Two spin-½ fermions in a quartic double well, in one dimension

Two spin-½ fermions (ħ = m = 1) move in the continuum on the whole line, in the potential v(x) = 0.1x⁴ − 0.8x². They have the Gaussian repulsion w(r) = 4 exp(−4r²). E is the lowest singlet, and E′ the lowest triplet.

Bounds, including those on v, orbital energies and Onsager's cost, are rounded outwards (lower ones down, upper ones up). Tabulated gaps come from the printed numbers.

Cutting the line at ±5 with Neumann conditions can only lower E, and v ≥ 42.500 outside. With one or two particles out there, their repulsion dropped and the rest bounded as below, the energy is at least −0.817 + 42.500 = 41.683 or 2 × 42.500 = 85.000. So a lower bound for |x| < 5 holds on the whole line, up to 41.683.

Inside the cuts, orbitals 1 to 4 have energies of at least −0.8167, −0.7487, 0.3071, 0.9502. Dropping w gives E ≥ −2 × 0.8167 = −1.6334.

Onsager: w is positive definite, so the two particles with countercharges 0.3 and 0.3 at −1.75 and 1.75 have energy ≥ 0, self-terms included. In place of their repulsion, v gains 0.3w(|x + 1.75|) + 0.3w(|x − 1.75|), at a cost of ½(2 + 0.3² + 0.3²)w(0) + 0.09w(3.5) ≤ 4.361. The new levels inside the cuts give E ≥ −2 × 0.310 − 4.361 = −4.981, worse than dropping w.

A preliminary trial state gives E ≤ −1.56. Bazley's inequality w ≥ P[P(w + c)⁻¹P]⁻¹P − c holds for any projection P and shift c > 0. If P keeps the orbital products with energy under the cutoff −1.56 + c, all others stay at or above −1.56, and a finite matrix gives the bound. For the orbitals (1,1) alone, ⟨w⟩ ≈ 0.731 would become 1/12.70 − 0.05 ≈ 0.029 at c = 0.05. The cutoff −1.51 keeps (1,1) and (1,2), where 1/(w + 0.05) ≈ [[12.699, 0], [0, 5.085]]. From unrounded entries and orbital energies, H becomes [[−1.605, 0], [0, −1.419]], which gives −1.605. The best trial state's main configurations in the first eight orbitals have these uncertified weights.
orbitals | energy | in that matrix's lowest state | in the best trial state
(1,1) | −2 × 0.8167 = −1.6334 | 1.0000 | 0.5839
(2,2) | −2 × 0.7487 = −1.4974 | left out | 0.4141
(1,3) | −0.8167 + 0.3071 = −0.5096 | left out | 0.0009
(3,3) | 2 × 0.3071 = 0.6142 | left out | 0.0006
(2,4) | −0.7487 + 0.9502 = 0.2015 | left out | 0.0003
all others | – | under 0.0005 | 0.0002

Rayleigh–Ritz with walls at ±5 gives upper bounds, and gaps are relative to w's effect, 0.0669.
c | cutoff | Neumann states | lower | upper | gap | time
0.05 | −1.51 | 2 | −1.61 | −0.90 | 1061% | 40 ms
2 | 0.44 | 7 | −1.5680 | −1.5633 | 7.0% | 40 ms
7 | 5.44 | 26 | −1.56656 | −1.56626 | 0.45% | 40 ms
15 | 13.44 | 63 | −1.566486 | −1.566461 | 0.037% | 50 ms
30 | 28.44 | 156 | −1.5664827 | −1.5664798 | 0.0043% | 80 ms
At the fixed cutoff 13.44, c = 0.75 gives −1.5667637, c = 7.5 gives −1.5665061, c = 15 gives −1.5664857 and c = 16.5 gives only the omitted states' 13.44 − 16.5 = −3.06. Altogether −1.5664827 ≤ E ≤ −1.5664798. Even without w, the enclosures of the orbital energies would leave a gap of 2.3×10⁻⁶.

The same method encloses the other state.
state | bound without w (inside the cuts) | main orbitals and weight | lower | upper | minus E
lowest triplet | −1.5654 | (1,2), over 99% | −1.5628043 | −1.5627990 | [0.0036755, 0.0036837]

Other repulsions give:
w | E | E′ − E
0.4 exp(−4r²) | [−1.59363, −1.59361] | [0.02862, 0.02865]
exp(−4r²) | [−1.57911, −1.57910] | [0.01453, 0.01455]
2 exp(−4r²) | [−1.57177, −1.57176] | [0.00783, 0.00786]
6 exp(−4r²) | [−1.56399, −1.56397] | [0.00210, 0.00214]